Slowest relaxation of a stirred mixture of 4 species

N particles react by
A + B ⇌ C + D, k = 1 forward, 1 back
A + D ⇌ 2D, k = 1 forward, 1 back
2B ⇌ B + C, k = 1 forward, 1 back
2B ⇌ 2D, k = 18 forward, 2 back
at rates k·nn′/N, or k·n(n − 1)/N for like reactants. Bound the master equation's least nonzero decay rate Δ, over all compositions, as N → ∞.

All bounds are rounded outwards (lower ones down, upper ones up). The percentage width comes from the printed bounds.

Write dp/dt = −Hp/N. Detailed balance holds at A:B:C:D = 3:1:1:3, so H is similar to a sum of positive terms hᵢⱼ, one for each pair of particles. Two particles: H = [[1,−1], [−1,1]] on AB,CD; H = [[1,0,0,−2], [0,38,−1,−4], [0,−2,1,0], [−1,−36,0,6]] on AD,BB,BC,DD; and H = 0 on any other pair. So a pair term has norm at most 42.049.

Upper bounds. The fractions obey a′ = −ab − ad + cd + d², b′ = −ab − 37b² + bc + cd + 4d², c′ = ab + b² − bc − cd, d′ = ab + ad + 36b² − cd − 5d². Near an equilibrium, linear observables are eigenfunctions up to an error of order 1/√N, so each nonzero eigenvalue x of the linearized dynamics is at least Δ. Among the species present, its matrix is minus the Jacobian. For absent species it is instead minus the rate matrix of one such particle in that background, which counts as lost when a reaction leaves two of them. A search for equilibria with low x gave these examples. By composition A:B:C:D,
1:0:0:0 has [[0,0,0,0], [0,1,0,0], [0,0,0,0], [0,0,0,1]], x²(x − 1)² = 0, so Δ ≤ 1.
0:0:1:0 has [[0,0,0,0], [0,1,0,0], [0,0,0,0], [0,0,0,1]], x²(x − 1)² = 0, so Δ ≤ 1.
1:0:1:0 has [[0,0,0,0], [0,2,0,−1], [0,0,0,0], [0,−1,0,2]]/2, x²(2x − 1)(2x − 3) = 0, so Δ ≤ 1/2.
3:1:1:3 has [[4,3,−3,−4], [1,76,−4,−25], [−1,−4,4,1], [−4,−75,3,28]]/8, x(16x³ − 224x² + 265x − 78) = 0, so Δ ≤ 0.4909.

Lower bounds. H² sums products of pair terms that coincide (≥ 0), share one particle (T) or are disjoint (R ≥ 0). If T + tR ≥ κH for n particles and some fixed t, averaging over the n-subsets of N particles gives T + tR(n − 3)/(N − 3) ≥ κH(N − 2)/(n − 2). For large N the left side is at most H², so Δ ≥ κ/(n − 2). For n = 3, κ is the least generalized eigenvalue away from the zero mode. On the classes of connected states on which H acts:
AAB,ABD,ACD,BBB,BBC,BCC,BDD,CDD: H = [[2,0,−1,0,0,0,0,0], [0,2,0,0,0,0,−2,−2], [−2,0,2,0,0,0,0,−2], [0,0,0,114,−2,0,−4,0], [0,0,0,−6,40,−2,0,−4], [0,0,0,0,−2,2,0,0], [0,−1,0,−108,0,0,6,0], [0,−1,−1,0,−36,0,0,8]], T = [[2,0,−2,0,0,0,0,2], [0,3,2,0,72,0,−2,−16], [−4,2,3,0,0,0,0,−6], [0,0,0,8670,−230,4,−304,8], [0,4,0,−690,164,−6,16,−16], [0,0,0,12,−6,2,0,0], [0,−1,0,−8208,144,0,288,2], [2,−8,−3,216,−144,0,2,26]], 12κ⁷ − 992κ⁶ + 6006κ⁵ − 751κ⁴ − 35694κ³ + 22354κ² + 38817κ − 27072 = 0, κ = −2.005
AAD,ABB,ABC,ADD,BBD,BCD,CCD,DDD: H = [[2,0,0,−2,0,0,0,0], [0,40,−1,−4,0,−1,0,0], [0,−2,2,0,0,0,−2,0], [−2,−36,0,8,0,0,0,−6], [0,0,0,0,38,−1,0,−12], [0,−2,0,0,−2,2,0,0], [0,0,−1,0,0,0,2,0], [0,0,0,−2,−36,0,0,18]], T = [[2,0,0,−6,0,0,0,12], [0,154,−3,−16,2,−40,2,24], [0,−6,3,0,0,2,−4,0], [−6,−144,0,36,144,36,0,−114], [0,2,0,16,288,−1,0,−144], [0,−80,2,8,−2,3,0,0], [0,2,−2,0,0,0,2,0], [4,72,0,−38,−432,0,0,222]], 20κ⁷ − 368κ⁶ + 854κ⁵ + 9241κ⁴ − 23246κ³ − 13518κ² + 32929κ + 12352 = 0, κ = −4.548
That proves nothing.

Lower bounds on Δ as n grows. Knabe's version uses only the n-particle gap ε and the pair term's norm, and the other columns are κ/(n − 2):
n | largest matrix | gap ε of H ≥ | Knabe (ε − 42.049)/(n − 2) | t = 0 | t = 1 | t = 100 | seconds
3 | 8 | 0.6166 | none | fails (≈ −4.5) | fails (≈ −4.5) | fails (≈ −4.5) | 0.02
4 | 16 | 0.8385 | none | fails (≈ −2.3) | fails (≈ −2.1) | fails (≈ −1.2) | 0.02
5 | 25 | 1.17 | none | fails (≈ −1.4) | fails (≈ −1.2) | fails (≈ −0.17) | 0.02
7 | 56 | 1.885 | none | fails (≈ −0.78) | fails (≈ −0.48) | 0.218 | 0.04
10 | 140 | 2.96 | none | fails (≈ −0.40) | fails (≈ −0.057) | 0.364 | 0.1
15 | 400 | 5.2 | none | fails (≈ −0.14) | 0.165 | 0.420 | 2

So 0.420 ≤ Δ ≤ 0.4909, a width of 14% of the upper bound. A worst state (uncertified) at n = 15, t = 100 has mean composition 50:3:44:3%, against 37.5:12.5:12.5:37.5% for the best equilibrium above.